Casimir bounds for Cr₆Gd₂ as an 8-site fragment of the body-centred cubic lattice

Sites 1, 3, 4, 5, 6, 8 are Cr³⁺ (s = 3/2); sites 2, 7 are Gd³⁺ (s = 7/2). H = Σ J Sᵢ·Sⱼ over 12 bonds (model values, cm⁻¹):
J = 12 on 1–3, 1–4, 5–8, 6–8
J = 1 on 2–3, 2–4, 2–5, 2–6, 3–7, 4–7, 5–7, 6–7
Bound E₀, the lowest of its 262,144 energies, by splitting H into solvable pieces.

Bounds are rounded outwards (lower ones down, upper ones up). Gaps, the slack and its shares come from the printed numbers.

If H is a sum of pieces, E₀ is at least the sum of their lowest eigenvalues. S(A) sums the spins on the sites A, so S(A)² = Σ s(s+1) + 2Σ Sᵢ·Sⱼ. Two such spins of sizes a and b, coupled to c (written a ⊗ b → c), have S(A)·S(B) = [c(c+1) − a(a+1) − b(b+1)]/2. Images are under the 16 symmetries generated by (5 6), (3 4), (1 8)(3 5)(4 6) and (2 7).

Minimizing each bond, E₀ ≥ −4×12×(3/2)×(3/2 + 1) − 8×(3/2)×(7/2 + 1) = −234. That would need S₃·S(1,2,7) = −3.75 − 2×6.75 = −17.25, below its minimum −14.25.

A star is a site with some of its neighbours. A linear program shares the couplings among stars:
  S₃·S(1,2,7) ≥ −(3/2)×(17/2 + 1) = −14.25; likewise S₄·S(1,2,7), S₅·S(2,7,8) and S₆·S(2,7,8)
  11 S₁·S(3,4) ≥ −11×(3/2)×(3 + 1) = −66; likewise S₈·S(5,6)
Pairs in several pieces get their full J: 11 + 1 = 12 on 1–3 (and pairs equivalent by symmetry). So E₀ ≥ −4×14.25 − 2×66 = −189. Bicliques such as S(2,7)·S(3,4,5,6) gain nothing.

Any state's mean energy bounds E₀ from above. A collinear state with 3, 4, 5, 6 down satisfies every bond and gives −4×27 − 8×5.25 = −150. In a coupled state Sᵢ acts as gᵢS(A) (projection theorem), with g = 1 at first. Joining A to B adds the energy K times the product S(A)·S(B), where K = Σ J gᵢgⱼ over the bonds between them:
  Align S(2,7) to 7: g = 1/2.
  Align S(3,4) to 3: g = 1/2.
  Align S(5,6) to 3: g = 1/2.
  S(5,6) with S₈, 3 ⊗ 3/2 → 3/2: product (3.75 − 12 − 3.75)/2 = −6, K = 2×12×(1/2) = 12, energy −72; g scales by (12 − 6)/3.75 = 8/5 and −3/5.
  S₁ with S(3,4), 3/2 ⊗ 3 → 3/2: product (3.75 − 3.75 − 12)/2 = −6, K = 2×12×(1/2) = 12, energy −72; g scales by (3.75 − 6)/3.75 = −3/5 and 8/5.
  S(1,3,4) with S(5,6,8), 3/2 ⊗ 3/2 → 3: product (12 − 3.75 − 3.75)/2 = 2.25, K = 0, energy 0; g scales by 1/2 and 1/2.
  S(1,3,4,5,6,8) with S(2,7), 3 ⊗ 7 → 4: product (20 − 12 − 56)/2 = −24, K = 8×1×(2/5)×(1/2) = 1.6, energy −38.4.
So E₀ ≤ −2×72 − 38.4 = −182.4, with S = 4.

method | certified E₀ | relative gap to −183.95
12 bonds | ≥ −234.00 | 27%
+ 40 stars | ≥ −189.00 | 2.7%
+ 17 bicliques | ≥ −189.00 | 2.7%
+ mixtures of S(A)², S(B)², S(A)·S(B) (<0.1 s) | ≥ −189.00 | 2.7%
SDP, ⟨O†O⟩ ≥ 0 for O linear in the spins (8 moments, <0.1 s) | ≥ −241.49 | 31%
SDP, O quadratic (77 moments, <0.1 s) | ≥ −184.08 | 0.071%
collinear | ≤ −150.00 | 18%
coupled | ≤ −182.40 | 0.84%
matrix-product state (26 multiplets kept, S = 4, 0.8 s) | ≤ −183.95 | 0

Uncertified ⟨Sᵢ·Sⱼ⟩, averaged over images, in the matrix-product state (coupled state in brackets): −2.97 (−3.00) on 1–3, −5.15 (−4.80) on 2–3. The last split's slack, −183.95 + 189 = 5.05, divides among its pieces by how far their means in that state (from unrounded correlations) exceed their minima:
piece | mean | minimum | share with images
S₃·S(1,2,7) | −13.28 | −14.25 | 77%
11 S₁·S(3,4) | −65.41 | −66 | 23%